Electrons at fillings 2/9, 4/11 and 2/3 of a Landau level that is 90% n = 1 and 10% n = 0, with softened Coulomb repulsion

Spin-polarized electrons on the infinite plane are confined to a Landau level that is 90% n = 1 and 10% n = 0, with ν particles per flux quantum. Lengths are in magnetic lengths ℓ, and energies in e²/ℓ. The Coulomb law is softened over a length 2. The pair potential is v(r) = 1/√(r² + 4), with transform v̂(k) = 2π exp(−2k)/k. The level's form factor is F = 1 − (9/20)x, with x = k². We bound ε, the least interaction energy per particle less the uniform mean field, in this projected model.

Bounds are rounded outwards: lower ones and their terms down, and upper ones (the trial states' energies) up. Gaps and percentages come from the printed numbers.

The guiding centres Rⱼ have a structure factor s = ⟨|Σⱼ exp(ik·Rⱼ)|²⟩/N ≥ 0, averaged over angles and without the mean density's peak. Write x = k² and [f] = ∫s f exp(−x/2) dx. A particle has on average aₘ = 2ν − 2(−1)ᵐ + [Lₘ] ≥ 0 partners of relative angular momentum m, with Laguerre's Lₘ(x). The statistics make aₘ = 0 for even m. Pairs of holes can't be negative in number either, so aₘ ≥ 8 − 4/ν for odd m. With U = (1 − (9/20)x)² v̂/(4π), ε = ε₀ + [U]/2, where ε₀ = −½∫U exp(−x/2) dx = −0.17465, rounded down. Since s ≥ 0, any W ≤ U has [W] ≤ [U]. A certificate is a W whose moment the constraints bound from below. Interval arithmetic proves each inequality for all x > 0.

Those are the pair constraints. For three-fermion operators O, ⟨O†O + OO†⟩ ≥ 0 gives matrix conditions on the same unknowns. T2 is for a pair with odd m and a hole with angular momentum j about it, up to some m + j. Its diagonal is aₘ/4 + [ψ] ≥ 1, where ψ = 2(i!/(i + l)!) xˡ Lᵢ⁽ˡ⁾(x)² exp(−x/2), i = min(m, j) and l = |m − j|. T1 is for three particles, up to some total angular momentum, and starts with 3a₁ + a₃ ≥ 16 − 16/(3ν).

ν = 2/9.
W = 0.01669L₀ + 0.01037L₁ + 0.00631L₂ + 0.00329L₃ + 0.0013L₄ + 0.00038L₅ = 0.03834 − 0.03996x + 0.02778x²/2 − 0.01229x³/6 + 0.0032x⁴/24 − 0.00038x⁵/120 ≤ U

x | 0.5 | 1 | 1.7 | 4 | 6 | 10 | 14.3
U | 0.1033 | 0.0205 | 0.0016 | 0.0029 | 0.0044 | 0.0035 | 0.0020
W | 0.0216 | 0.0104 | 0.0016 | 0.0005 | 0.0044 | −0.0039 | −0.0006

So [W] = 0.02052 − 0.07668ν + 0.01037a₁ + 0.00329a₃ + 0.00038a₅, and ε ≥ −0.17465 + 0.00174 = −0.17291.

ν = 4/11.
W = 0.000442L₀ + 0.000472L₂ + 0.000275L₃ + 0.000063L₄ − 0.000027L₆ = 0.001225 − 0.001859x + 0.00127x²/2 + 0.000013x³/6 − 0.000342x⁴/24 + 0.000162x⁵/120 − 0.000027x⁶/720 ≤ U

x | 0.5 | 1 | 2.3 | 4 | 8.4 | 13.3
U | 0.1033 | 0.0205 | 0.00002 | 0.0029 | 0.0041 | 0.0023
W | 0.0005 | −0.00001 | 0.00002 | 0.0017 | 0.0040 | 0.0023

So [W] = 0.00135 − 0.00245ν + 0.000275a₃, and ε ≥ −0.17465 + 0.00022 = −0.17443.

ν = 2/3.
W = 0.00033L₀ + 0.00034L₂ + 0.00018L₃ = 0.00085 − 0.00122x + 0.00088x²/2 − 0.00018x³/6 ≤ U

x | 0.5 | 1 | 2.3 | 4 | 8.8 | 15
U | 0.1033 | 0.0205 | 0.00002 | 0.0029 | 0.0039 | 0.0018
W | 0.0003 | 0.00004 | 7×10⁻⁶ | 0.0011 | 0.0037 | −0.0197

So [W] ≥ 0.00020 + 0.00018(a₃ − 2), and ε ≥ −0.17465 + 0.00010 = −0.17455.

Upper bounds come from Hartree–Fock states. Uniform occupation gives νε₀, and each density wave adds its direct energy less its exchange.

State | ν = 2/9 | ν = 4/11 | ν = 2/3
uniform occupation | −0.0388 | −0.0635 | −0.1164
stripes | −0.1475 (period 5.9) | −0.1569 (period 5.4) | −0.1650 (period 5.4)
triangular Wigner crystal | −0.1630 | −0.1637 | −0.1692 (of holes)
triangular crystal of 2-particle bubbles | −0.1505 | −0.1629 | −0.1682 (of holes)
triangular crystal of 3-particle bubbles | – | −0.1561 | −0.1635 (of holes)

Optimized lower bounds follow, first from the pair constraints up to a given m, and last with one group of them left out.

Constraints | ν = 2/9 | ν = 4/11 | ν = 2/3 | Time
s ≥ 0 alone | −0.1747 | −0.1747 | −0.1747 | –
m ≤ 1 | −0.1747 | −0.1747 | −0.1747 | 0.1 s
m ≤ 3 | −0.1739 | −0.1745 | −0.1746 | 0.1 s
m ≤ 5 | −0.1729 | −0.1745 | −0.1746 | 0.1 s
m ≤ 7 | −0.1728 | −0.1745 | −0.1746 | 0.2 s
m ≤ 11 | −0.1728 | −0.1745 | −0.1745 | 0.2 s
m ≤ 15 | −0.1727 | −0.1744 | −0.1745 | 0.3 s
m ≤ 19 | −0.1726 | −0.1744 | −0.1745 | 0.3 s
pairs and T1 to 15 | −0.1726 | −0.1744 | −0.1745 | 0.4 s
pairs and T2 to 4 | −0.1726 | −0.1743 | −0.1745 | 0.2 s
pairs and T2 to 10 | −0.1724 | −0.1737 | −0.1742 | 0.8 s
pairs and T1 to 15 and T2 to 16 | −0.1716 | −0.1730 | −0.1738 | 3.2 s
m ≤ 19 without the statistics' zeros | −0.1727 | −0.1745 | −0.1746 | –
m ≤ 19 without aₘ ≥ 0 | −0.1744 | −0.1745 | −0.1745 | –
m ≤ 19 without hole pairs | – | – | −0.1746 | –

With gaps relative to the best trial state's gain over uniform occupation:
At ν = 2/9, −0.1716 ≤ ε ≤ −0.1630 (6.9%); T1 and T2 close 10% of the gap that pairs leave.
At ν = 4/11, −0.1730 ≤ ε ≤ −0.1637 (9.3%); T1 and T2 close 13% of the gap that pairs leave.
At ν = 2/3, −0.1738 ≤ ε ≤ −0.1692 (8.7%); T1 and T2 close 13% of the gap that pairs leave.

The first amplitudes at the relaxations' optima are uncertified, and 0 means under 0.0005.

m | 1 | 3 | 5 | 7
pseudopotential Vₘ | 0.290 | 0.237 | 0.201 | 0.176
ν = 2/9: aₘ with pair constraints | 0 | 0 | 0 | 3.39
with T1 and T2 | 0 | 0 | 1.21 | 0.72
in the best trial state | 0.03 | 0.31 | 1.03 | 1.64
ν = 4/11: aₘ with pair constraints | 0.37 | 0 | 4.98 | 1.77
with T1 and T2 | 0.24 | 1.62 | 2.04 | 0.83
in the best trial state | 0.41 | 1.70 | 2.13 | 1.38
ν = 2/3: aₘ with pair constraints | 2.07 | 2.00 | 4.45 | 2.76
with T1 and T2 | 2.03 | 2.77 | 2.96 | 2.33
in the best trial state | 2.14 | 2.70 | 3.04 | 2.76